The best shape of cluster for the spinless t–V model on the face-centred cubic lattice at n = 2/3

Spinless fermions move on an infinite three-dimensional lattice. The bond vectors, in the lattice basis, are (1,0,0), (0,1,0), (0,0,1), (1,0,−1), (1,−1,0), (0,1,−1). Each site has twelve bonds.

  H = Σ_bonds [−t T_ij + V n_i n_j],

with T_ij = c†_i c_j + h.c. and n_i = c†_i c_i. Here t = 1 and V = 6. There are n = 2/3 fermions per site, and e is the ground-state energy per site.

Which of these clusters of six sites gives the highest lower bound on e? Sites are named by position, so 100 is the site at (1,0,0).
  (a) 011 012 020 101 112 201
  (b) 011 012 020 101 120 121
  (c) 021 022 102 110 111 121
  (d) 011 012 020 100 101 111
  (e) 011 012 111 120 121 201
  (f) 010 011 012 100 101 111
  (g) 001 002 010 011 100 101
  (h) 011 012 021 101 110 111
  (i) 001 010 011 100 101 110

Bounds are rounded outwards (lower ones down, upper ones up). Gaps come from the printed numbers.

Averaging a ground state over the lattice's symmetries keeps its energy and gives equivalent terms equal means. So if a cluster operator h has the same total coefficient, for each type of term, as one cell of H − μ Σ n_i, then e − (2/3)μ = ⟨h⟩, which is at least the lowest level λ of h over all sectors of particle number. Each bound has its own best μ, and a cluster's means refer to a mixture of the lowest states of h with the right density. A cell has six bonds, so with the sites numbered as listed, equal weights are:
cluster | bonds | shape | weight of a bond | of a site
(a) | 12 13 14 25 46 | tree | 6/5 | 1/6
(b) | 12 13 14 35 56 | tree | 6/5 | 1/6
(c) | 12 15 16 26 35 45 56 | two triangles, two dangling sites | 6/7 | 1/6
(d) | 12 13 15 16 26 45 56 | two triangles, two dangling sites | 6/7 | 1/6
(e) | 12 13 23 34 35 36 45 | two triangles, one dangling site | 6/7 | 1/6
(f) | 12 14 23 25 26 36 45 56 | two triangles, 4-ring | 3/4 | 1/6
(g) | 12 13 14 15 16 24 26 34 35 46 56 | seven triangles | 6/11 | 1/6
(h) | 12 13 14 15 16 23 26 36 45 46 56 | eight triangles | 6/11 | 1/6
(i) | 12 13 14 15 23 24 26 35 36 45 46 56 | eight triangles | 1/2 | 1/6

Upper bounds come from trial states. Uncorrelated sites, filled at random, have energy 16. A Hartree–Fock state in a tripled cell (densities that differ by up to 0.94 on equivalent sites) gives e ≤ 13.7804. Separate rods holding 11/18 of the bonds, in matrix-product states of bond dimension 50, give e ≤ 14.2687. A gap is the distance from a lower bound to 13.7804, relative to the energy 16 − 13.7804 = 2.2196 gained over the uncorrelated sites.

Each bound is at its best μ. N lists the particle numbers in one optimal mixture, with uncertified probabilities.
cluster | equal weights | optimized weights | gap | N | seconds
(a) | 4.7730 | 9.5069 | 193% | 3 (0.24), 4 (0.52), 5 (0.24) | 0.1
(b) | −0.6756 | 9.3919 | 198% | 3 (0.163), 4 (0.671), 5 (0.165), others (0.001) | 0.1
(c) | 3.9122 | 11.0791 | 122% | 3 (0.08), 4 (0.84), 5 (0.08) | 0.1
(d) | 3.8018 | 11.1162 | 120% | 3 (0.025), 4 (0.949), 5 (0.026) | 0.1
(e) | 4.0162 | 11.0997 | 121% | 3 (0.353), 4 (0.294), 5 (0.353) | 0.1
(f) | 7.5439 | 11.1172 | 120% | 3 (0.03), 4 (0.94), 5 (0.03) | 0.2
(g) | 8.9377 | 12.6666 | 50% | 3 (0.094), 4 (0.812), 5 (0.094) | 0.2
(h) | 6.2000 | 12.7595 | 46% | 3 (0.19), 4 (0.62), 5 (0.19) | 0.1
(i) | 11.5505 | 11.5505 | 100% | 4 | <0.1

Cluster (h) is best after optimization, while with equal weights (i) is best. More bonds do not settle it: (i) has 12, against 11 in (h). Reweighting helps (b) most, by 10.0675.

The weights of (b), at μ = 68.7, round to
  h = −2.97(T_12 + T_14)/2 − 2.37 T_13 − 0.66 T_35 + 17.37(n_1 n_2 + n_1 n_4)/2 + 9.65 n_1 n_3 + 8.98 n_3 n_5 − 26.95 n_1 − 15.5(n_2 + n_4)/2 − 17.82 n_3 − 8.43 n_5.
With 0, 1, 2, … fermions the lowest levels are about 0.00, −27.74, −36.416, −36.416, −36.412, −36.403, −32.70. The proved minimum gives e ≥ −36.4158 + 68.7 × 2/3 = 9.3842. A separate certificate, not shown, has less rounded coefficients, and its own minimum over all particle numbers gives 9.3919.

The weights of (g), at μ = 52.01, round to
  h = −0.99 T_12 − 0.02(T_13 + T_15)/2 − 1.99(T_14 + T_16)/2 − 1.98(T_24 + T_26)/2 − 0.01(T_34 + T_56)/2 − 0.01 T_35 − T_46 + 5.98 n_1 n_2 + 0.05(n_1 n_3 + n_1 n_5)/2 + 12.02(n_1 n_4 + n_1 n_6)/2 + 11.97(n_2 n_4 + n_2 n_6)/2 + 0.02(n_3 n_4 + n_5 n_6)/2 + 5.96 n_4 n_6 − 13.05 n_1 − 12.95 n_2 − 0.06(n_3 + n_5)/2 − 25.95(n_4 + n_6)/2.
The levels are about 0.00, −15.97, −22.003, −22.016, −22.013, −22.002, −16.01. The proved minimum gives e ≥ −22.0158 + 52.01 × 2/3 ≥ 12.6575. A separate certificate with less rounded coefficients gives 12.6666.

For (h), at μ = 52.86, h is the sum over rows of the coefficient times the average of the operators.
operators | equal share | mean at equal shares (uncertified) | optimized coefficient, rounded
T_ij, total −6:
  T_12, T_13, T_14, T_15, T_26, T_36, T_46, T_56 | 8/11 | 0.15 | −4.33
  T_16 | 1/11 | 0.05 | −0.85
  T_23, T_45 | 2/11 | −0.02 | −0.82
n_i n_j, total 36:
  n_1 n_2, n_1 n_3, n_1 n_4, n_1 n_5, n_2 n_6, n_3 n_6, n_4 n_6, n_5 n_6 | 8/11 | 0.02 | 22.54
  n_1 n_6 | 1/11 | 0.00 | 6.75
  n_2 n_3, n_4 n_5 | 2/11 | 0.98 | 6.71
n_i, total −52.86:
  n_1, n_6 | 1/3 | 0.02 | −26.5
  n_2, n_3, n_4, n_5 | 2/3 | 0.99 | −26.36
The levels are about 0.00, −14.42, −20.37, −22.481, −22.481, −22.480, −16.86. The proved minimum gives e ≥ −22.4809 + 52.86 × 2/3 = 12.7591. A separate certificate with less rounded coefficients gives 12.7595. Equal weights let ⟨n_2 n_3⟩ exceed ⟨n_1 n_6⟩ by 0.98, and the optimum brings both to about 0.39.

The gap 1.0209 of (h) splits among the terms of H by the difference of their uncertified means:
term | coefficient per site | mean in the bound | in the best trial state | part of the gap
T_ij | −6 | 0.20970 | 0.06486 | 0.869
n_i n_j | 36 | 0.38938 | 0.39360 | 0.152

Two shapes can share H, each adding its own λ. Pairing (h) with (a), (b), (c), (d), (e), (f), (g) or (i) gains nothing at this precision.

Result: 12.7595 ≤ e ≤ 13.7804, a gap of 46%. The lower bound comes from the separate certificate for cluster (h).

With V tripled, the optimized bounds become (a) 33.6872, (b) 33.5323, (c) 35.5473, (d) 35.5994, (e) 35.6467, (f) 35.5997, (g) 40.6666, (h) 40.7742 and (i) 35.8038, so the lead is unchanged.